The saturation field of a spin-(½, ½, 3/2) Heisenberg strip with three sites, one heptagon and one octagon per cell

Each cell n ∈ ℤ has spins aₙ, bₙ and cₙ of lengths ½, ½ and 3/2 (ħ = 1), and

H = H₀ − h Sᶻ_total, with H₀ = Σₙ [aₙ·bₙ + aₙ·bₙ₊₁ + bₙ·cₙ + cₙ·aₙ₊₂].

Bracket h_sat, the least h at which the polarized state is a ground state.

Upper bounds are rounded up.

The polarized state has ⟨H₀⟩ = 2 × 1/4 + 2 × 3/4 = 2 per cell. A magnon (one spin lowered by a step) of momentum k costs an eigenvalue of h + T, where the Hermitian matrix T has

T_aa = −2.5, T_bb = −2.5, T_cc = −1, T_ab = 0.5 (1 + e^(ik)), T_ac = 0.5√3 e^(−2ik), T_bc = 0.5√3.

With u = cos k, det(h + T) = h³ − 6h² − 0.5uh + 9.25h + 3u³ + 1.5u² − 1.75u − 2.75. This is h(h − 2.5)(h − 3.5) at k = 0 and (h − 2.5)(h² − 3.5h + 1) at k = π. Over all k, the largest root in h occurs at k ≈ 0.335π. Below it a magnon lowers the energy, so h_sat ≥ h₁ ≈ 3.86275.

For each spin let ν = s − Sᶻ and β = S⁺/√(2s). Then, summing the quadratic form over sites, H = const + β†(h + T)β + V, with

V = Σₙ [ν(aₙ)ν(bₙ) + ν(aₙ)ν(bₙ₊₁) + ν(bₙ)ν(cₙ) + ν(cₙ)ν(aₙ₊₂) + (h − 1) ν(cₙ)(ν(cₙ) − 1)/3].

Every part is nonnegative at h₁, so h_sat = h₁ exactly.

For comparison, H is the sum of the translates of

K = (1/2) (a₂·b₂ + a₃·b₃) + a₂·b₃ + b₂·c₂ + c₁·a₃ − h[(1/2) (aᶻ₂ + aᶻ₃ + bᶻ₂ + bᶻ₃ + cᶻ₁ + cᶻ₂)],

whose polarized state lies below all its states with 1, 2, 3 and 4 magnons beyond h ≈ 4.4864, 4.459, 3.525 and 2.652 respectively (no larger number needs more than the highest of these), so h_sat ≤ 4.487. Adding to K the best terms that cancel between translates gives 3.86276.

With coupling g on cₙ·aₙ₊₂, the cluster a₁…b₃ confirms each h₁ as h_sat to 0.00001:

g | h₁ | reached at
−1 | (2 + √19)/2 ≈ 3.1794 | k = 0
0.25 | 3.2692 | k ≈ 0.223π
0.5 | 3.4072 | k ≈ 0.299π
1.5 | 4.5320 | k ≈ 0.346π
2 | 5.3443 | k ≈ 0.350π
3 | 7.1625 | k ≈ 0.353π